Moment hierarchy for the spin-1 Heisenberg model on a four-coordinated tetragonal net, J = (1, 0.8)

Spins 1 sit on an infinite four-coordinated tetragonal net. Its 3D cell has eight sites (A1 to A8), and A5(0,0,−1) is A5 shifted by (0,0,−1) cells. Each cell's 16 bonds form two symmetry classes:
class 1, J₁ = 1: A1–A2, A1–A5(0,0,−1), A2–A8, A3–A4, A3–A6, A4–A7(0,0,1), A5–A8, A6–A7 (making chains)
class 2, J₂ = 0.8: A1–A3, A1–A3(0,−1,−1), A2–A6(0,−1,0), A2–A6(1,−1,−1), A4–A5, A4–A5(−1,0,0), A7–A8(−1,0,0), A7–A8(−1,1,0) (making chains)
H = Σ J Sᵢ·Sⱼ counts each bond once, with ħ = 1. Bound the ground-state energy per site, e.

Bounds and proved ranges are rounded outwards (lower ends down, upper ends up), and a tiny safety margin can shift even round values. Gaps and percentages come from the printed numbers.

Let c₁, c₂ be the means of ⟨S·S⟩ over each class. Then e = c₁ + 0.8 c₂. Squares give a first bound. Their four-spin terms cancel by S×S = iS, and an unbonded pair is given its extreme S·S.
Let S be A1's spin, and L₁ the sum over A2, A5(0,0,−1) and L₂ the sum over A3, A3(0,−1,−1). For U = −4.46 S − L₁ − 0.78 L₂ + iS×(L₁ + 0.78 L₂) and V = 4.46 + S·(L₁ + 0.78 L₂),
  0 ≤ U†·U + V² = 59.6748 + 23.76 S·L₁ + 19.0476 S·L₂ + 3L₁² + 4.68 L₁·L₂ + 1.8252 L₂².
On average S·L₁ = 2c₁, S·L₂ = 2c₂, L₁² ≤ 6, L₁·L₂ ≤ 4 and L₂² ≤ 6, so 47.52 c₁ + 38.0952 c₂ ≥ −107.346.
Multiplying by 0.021 gives e ≥ −2.25427 + R, with the remainder R = 0.00208 c₁ + 0.0000008 c₂. Since c₁ ≥ −2 and c₂ ≥ −2, R ≥ −0.00417. So e ≥ −2.2585.

Any state bounds e from above. These repeat a unit along the given cell vectors, perhaps with commuting or disjoint gates on top, so that interval arithmetic can evaluate them on the infinite lattice.
optimized unit | repeated by | e ≤
eight unentangled spins | (1,0,0) (0,1,0) (0,0,1) | −1.8 + 10⁻⁶
eight spins with 16 commuting gates exp(−iθSᶻSᶻ), one a bond, in local axes | (1,0,0) (0,1,0) (0,0,1) | −2.0420
two 10-site and one 4-site cluster | (1,0,0) (1,−1,−3) (0,1,0) | −1.9528
one 10-site and one 6-site cluster joined by four 3-site and two 2-site gates | (1,0,0) (0,2,1) (0,0,1) | −2.0366

The matrix ⟨P†Q⟩ over any list of operators is positive semidefinite in every state. A ground state averaged over symmetries keeps its energy, so entries can be equated under translations and 16 point operations, and many vanish or coincide by spin symmetries and time reversal. Optimizing over the remaining entries, or moments, is a semidefinite program, whose dual certificate is verified in interval arithmetic. The list is centred on A1, with 1 included, and reach is the sum of an operator's sites' distances from the centre, in bonds. For example, with A1, A2, A3 as sites 0 to 2, the matrix's real part, summed over components, includes
P \ Q | S₀ | S₁ | S₂ | iS₀×S₁ | iS₀×S₂
S₀ | 2 | c₁ | c₂ | −c₁ | −c₂
S₁ | c₁ | 2 | ⟨S₁·S₂⟩ | c₁ | 0
S₂ | c₂ | ⟨S₁·S₂⟩ | 2 | 0 | c₂
iS₀×S₁ | −c₁ | c₁ | 0 | 4 − c₁ − ⟨(S₀·S₁)²⟩ | 2⟨S₁·S₂⟩ − Re⟨(S₀·S₁)(S₀·S₂)⟩
iS₀×S₂ | −c₂ | 0 | c₂ | 2⟨S₁·S₂⟩ − Re⟨(S₀·S₁)(S₀·S₂)⟩ | 4 − c₂ − ⟨(S₀·S₂)²⟩

rung | operators added (how many) | moments | e ≥ | relative gap to −2.0420 | uncertified c₁, c₂ | seconds
1 | Sᵢ to reach 1 (5) | 6 | −3.6001 | 76% | −2.00, −2.00 | <0.1
2 | Sᵢ to reach 4 (103) | 256 | −3.6001 | 76% | −2.00, −2.00 | 0.1
3 | Sᵢ·Sⱼ on bonds to reach 3 (16) | 303 | −3.6001 | 76% | −2.00, −2.00 | 0.1
4 | Sᵢ×Sⱼ on bonds to reach 3 (16) | 385 | −2.1667 | 6.1% | −1.24, −1.16 | 0.2
5 | rank-2 SᵢSⱼ on bonds to reach 3 (16) | 385 | −2.1667 | 6.1% | −1.24, −1.16 | 0.2
6 | products of spins two steps apart to reach 2 (54) | 719 | −2.1216 | 3.9% | −1.22, −1.13 | 0.7
7 | three-spin products to reach 2 (24) | 1368 | −2.1184 | 3.7% | −1.22, −1.12 | 2
8 | Sᵢ to reach 5 (195); Sᵢ×Sⱼ on bonds to reach 5 (52); three-spin products to reach 3 (72) | 4336 | −2.1033 | 3.0% | −1.21, −1.12 | 46
Rank 2 is the symmetric traceless part of the tensor product, and pairs two steps apart get all three products. Three-spin products live on connected triples, as Sᵢ(Sⱼ·Sₖ) and Sᵢ·(Sⱼ×Sₖ). The levels of a two-arm star require 2c₁ ≥ −3, but rungs 1, 2 and 3 have −4.00, −4.00 and −4.00. Rung 4 has −2.48.

Starting from rung 7's −2.1184, each group of operators is either dropped or extended by one shell, and the extensions' gains were used to choose rung 8:
operators | e ≥ if dropped | next reach (how many) | moments | e ≥ if extended
Sᵢ | −2.2670 | 5 (195) | 2449 | −2.1138
Sᵢ·Sⱼ on bonds | −2.1381 | 5 (52) | 1720 | −2.1181
Sᵢ×Sⱼ on bonds | −2.1983 | 5 (52) | 2072 | −2.1135
rank-2 SᵢSⱼ on bonds | −2.1184 | 5 (52) | 2424 | −2.1184
products of spins two steps apart | −2.1509 | not run | – | –
three-spin products | −2.1216 | 3 (72) | 2226 | −2.1159
Dropping Sᵢ costs most, 0.1486 or 195% of that rung's gap. Of the extensions that were run, that of Sᵢ×Sⱼ on bonds gains most, 0.0049 or 6.4% of that rung's gap.

Rung 8 raises the −2.2585 worked out above to −2.1033, with a separate certificate that isn't printed. So −2.1033 ≤ e ≤ −2.0420, which is 0.2420 to 0.3033 below the unentangled state's −1.8. Quantum Monte Carlo on 1728 sites at temperature 1/20 gives an uncertified −2.0766 ± 0.0005, 44% of the way from the lower bound to the upper. Minimizing and maximizing a mean under rung 7 and e ≤ −2.0420 bounds it too.
symmetry-averaged mean | rung 8, uncertified | best trial state | proved range
c₁ | −1.211 | −1.166 | −1.349 to −1.008
c₂ | −1.115 | −1.095 | −1.293 to −0.866
S·S on A1–A8 (2 steps) | 0.885 | not run | 0.627 to 0.990
S·S on A1–A4 (2 steps) | 0.866 | not run | 0.636 to 0.979
S·S on A1–A7 (3 steps) | −0.860 | not run | −1.080 to −0.519
S·S on A1–A5 (3 steps) | −0.867 | not run | −1.174 to −0.369
S·S on A1–A8(−1,0,0) (4 steps) | 0.849 | not run | not run

At other values of J₂, rung 7 and a state with commuting gates, its repeating unit and angles chosen afresh for each row, give these bounds, beside the rung's uncertified means:
J₂ | e ≥ | e ≤ | relative gap | c₁ | c₂ | S·S on A1–A8
0.2 | −1.5289 | −1.4412 | 6.1% | −1.38 | −0.73 | 0.87
0.4 | −1.6991 | −1.6262 | 4.5% | −1.32 | −0.94 | 0.89
0.6 | −1.9000 | −1.8280 | 3.9% | −1.27 | −1.05 | 0.89
1 | −2.3485 | −2.2649 | 3.7% | −1.17 | −1.17 | 0.88
1.2 | −2.5870 | −2.4943 | 3.7% | −1.14 | −1.21 | 0.87
1.6 | −3.0817 | −2.9667 | 3.9% | −1.07 | −1.26 | 0.84